Density-matrix conditions for a nine-site piece of the triangular lattice in the Hubbard model

The sites, with one orbital each, lie on a triangular grid:

 1   2   3
   4   5   6   7
     8       9

The 14 nearest-neighbour bonds are 1–2–3, 4–5–6–7, 1–4, 2–4, 2–5, 3–5, 3–6, 4–8, 5–8, 6–9 and 7–9. The Hamiltonian is H = −t Σ hᵢⱼ + U Σ nᵢ↑nᵢ↓, where hᵢⱼ = Σσ (c†ᵢσ cⱼσ + h.c.) hops along a bond. Here t = 1 and U = 2, so energies are in units of t.

We bound E₀, the lowest energy of this finite lattice model with six electrons and any spin, by minimizing ⟨H⟩ under conditions that every two-electron density matrix obeys. The dual solutions are verified in interval arithmetic.

Bounds are rounded outwards (lower ones down, upper ones up). Gaps, gains and their percentages come from the printed numbers.

The one-electron levels are −3.511, −2.079, −0.734, −0.618, 1 (twice), 1.278, 1.618 and 2.045, so six free electrons close a shell below a gap of 0.116. The best determinant found, with Sᶻ = 1, gives E₀ ≤ −10.8754 and a Lanczos vector of spin 1 over 7056 determinants gives E₀ ≤ −11.1153, a correlation energy of 0.2399.

Averaged over spin rotations and the symmetry (7↔9), the one- and two-electron density matrices have 1218 distinct entries, which fix ⟨H⟩ and are tied by ⟨Σnᵢ⟩ = 6 and ⟨c†c(Σnᵢ − 6)⟩ = 0. Condition D asks for ⟨A†A⟩ ≥ 0 for every combination A of products cc, which gives blocks of 45 singlet and 36 triplet pairs. Alone, it lets all 15 electron pairs take the ground state of two electrons with the one-body terms divided by 5. That energy is at least −1.2643 for a singlet and −1.1179 for a triplet, so E₀ ≥ 15×(−1.2643) = −18.9645. This puts 5.64 electrons in one orbital.

Q does the same for c†c†, and G for c†c less a constant, with 81 charge and 81 spin operators. T1 and T2 ask for ⟨A†A + AA†⟩ ≥ 0 with A made of ccc or of c†cc, in which three-electron terms cancel. Here their terms lie on at most two sites or on one of the 23 connected triples. Symmetry splits the blocks further.

conditions | largest block | seconds | E₀ ≥ | gap/correlation energy
DQ | 37 | 1.3 | −11.708 | 247%
DG | 65 | 2.1 | −11.236 | 50%
DQG | 65 | 2.5 | −11.2170 | 42%
DQG + T1 | 98 | 3.7 | −11.2074 | 38%
DQG + T2 terms within a bond | 83 | 2.6 | −11.2161 | 42%
DQG + T2 terms on any two sites | 179 | 4.9 | −11.2126 | 41%
DQG + T1 + T2 | 302 | 13 | −11.1688 | 22%

The optima found violate the missing conditions by these lowest eigenvalues, for A with a unit vector of coefficients over distinct products of spin orbitals.

optimum | Q (singlet, triplet) | G (charge, spin) | T1 (spin ½, 3/2) | T2 (spin ½, 3/2)
D | −1.9, −1.9 | −1.3, −11 | −1.9, −1.8 | −9.2, −9.4
DQ | imposed | −0.10, −0.10 | −0.030, −0.013 | −0.11, −0.10
DG | −0.050, ≥ 0 | imposed | −0.028, ≥ 0 | −0.037, −0.0044
DQG | imposed | imposed | −0.0041, ≥ 0 | −0.0086, −0.0049
DQG + T1 | imposed | imposed | imposed | −0.0065, −0.0049

A most violated T2 operator at the DQG optimum has 4%, 52% and 44% of its weight on one, two and three sites. Of the 0.0482 that T1 and T2 gain together, T1 alone brings 20% and T2 within bonds 2%. Taking one block out of DQG lowers its unrounded bound by 0.203 for G's spin block, 0.166 for D's singlets, 0.023 for G's charge block, 0.018 for Q's singlets and 0.006 for D's triplets, and by under 0.001 for Q's triplets. Some of the uncertified optimal moments compare with the symmetry-averaged trial state's as follows.

moment | DQ | DQG | all five | trial state
⟨n₁⟩ | 0.661 | 0.673 | 0.675 | 0.672
⟨n₂⟩ | 0.639 | 0.630 | 0.630 | 0.629
⟨n₃⟩ | 0.669 | 0.673 | 0.672 | 0.668
⟨n₄⟩ | 0.668 | 0.657 | 0.653 | 0.651
⟨n₅⟩ | 0.653 | 0.646 | 0.644 | 0.641
⟨n₁↑n₁↓⟩ | 0.012 | 0.033 | 0.037 | 0.042
⟨n₂↑n₂↓⟩ | 0.023 | 0.058 | 0.064 | 0.069
⟨n₃↑n₃↓⟩ | 0.014 | 0.040 | 0.045 | 0.052
⟨n₄↑n₄↓⟩ | 0.029 | 0.067 | 0.072 | 0.077
⟨n₅↑n₅↓⟩ | 0.026 | 0.065 | 0.071 | 0.077
⟨h₁₂⟩ | 0.931 | 0.933 | 0.936 | 0.944
⟨h₁₄⟩ | 0.890 | 0.887 | 0.886 | 0.882
⟨h₂₃⟩ | 0.716 | 0.723 | 0.730 | 0.731
⟨h₂₄⟩ | 0.823 | 0.836 | 0.840 | 0.842
⟨h₂₅⟩ | 0.694 | 0.710 | 0.713 | 0.716
⟨S₁·S₂⟩ | −0.146 | −0.092 | −0.091 | −0.085
⟨S₁·S₄⟩ | −0.139 | −0.088 | −0.084 | −0.077
⟨S₂·S₃⟩ | −0.080 | −0.048 | −0.047 | −0.044
⟨S₂·S₄⟩ | −0.133 | −0.084 | −0.080 | −0.076
natural occupation 2 | 1.973 | 1.966 | 1.967 | 1.965
natural occupation 3 | 0.973 | 0.989 | 0.989 | 0.997
natural occupation 4 | 0.947 | 0.972 | 0.981 | 0.994
natural occupation 5 | 0.027 | 0.024 | 0.023 | 0.021

As U varies, the first three rungs give these lower bounds.

U | best determinant | trial spin | E₀ ≤ | DQ | DG | DQG | last gap/correlation energy
−4 | −17.688 | 0 | −18.897 | −61.940 | −19.204 | −19.181 | 23%
1 | −11.693 | 1 | −11.756 | −11.985 | −11.795 | −11.789 | 52%
2 | −10.8754 | 1 | −11.1153 | −11.708 | −11.236 | −11.2170 | 42%
4 | −9.330 | 1 | −10.153 | −11.417 | −10.477 | −10.432 | 34%
8 | −7.161 | 1 | −9.036 | −11.171 | −9.714 | −9.621 | 31%
16 | −5.622 | 1 | −8.095 | −11.000 | −9.172 | −9.021 | 37%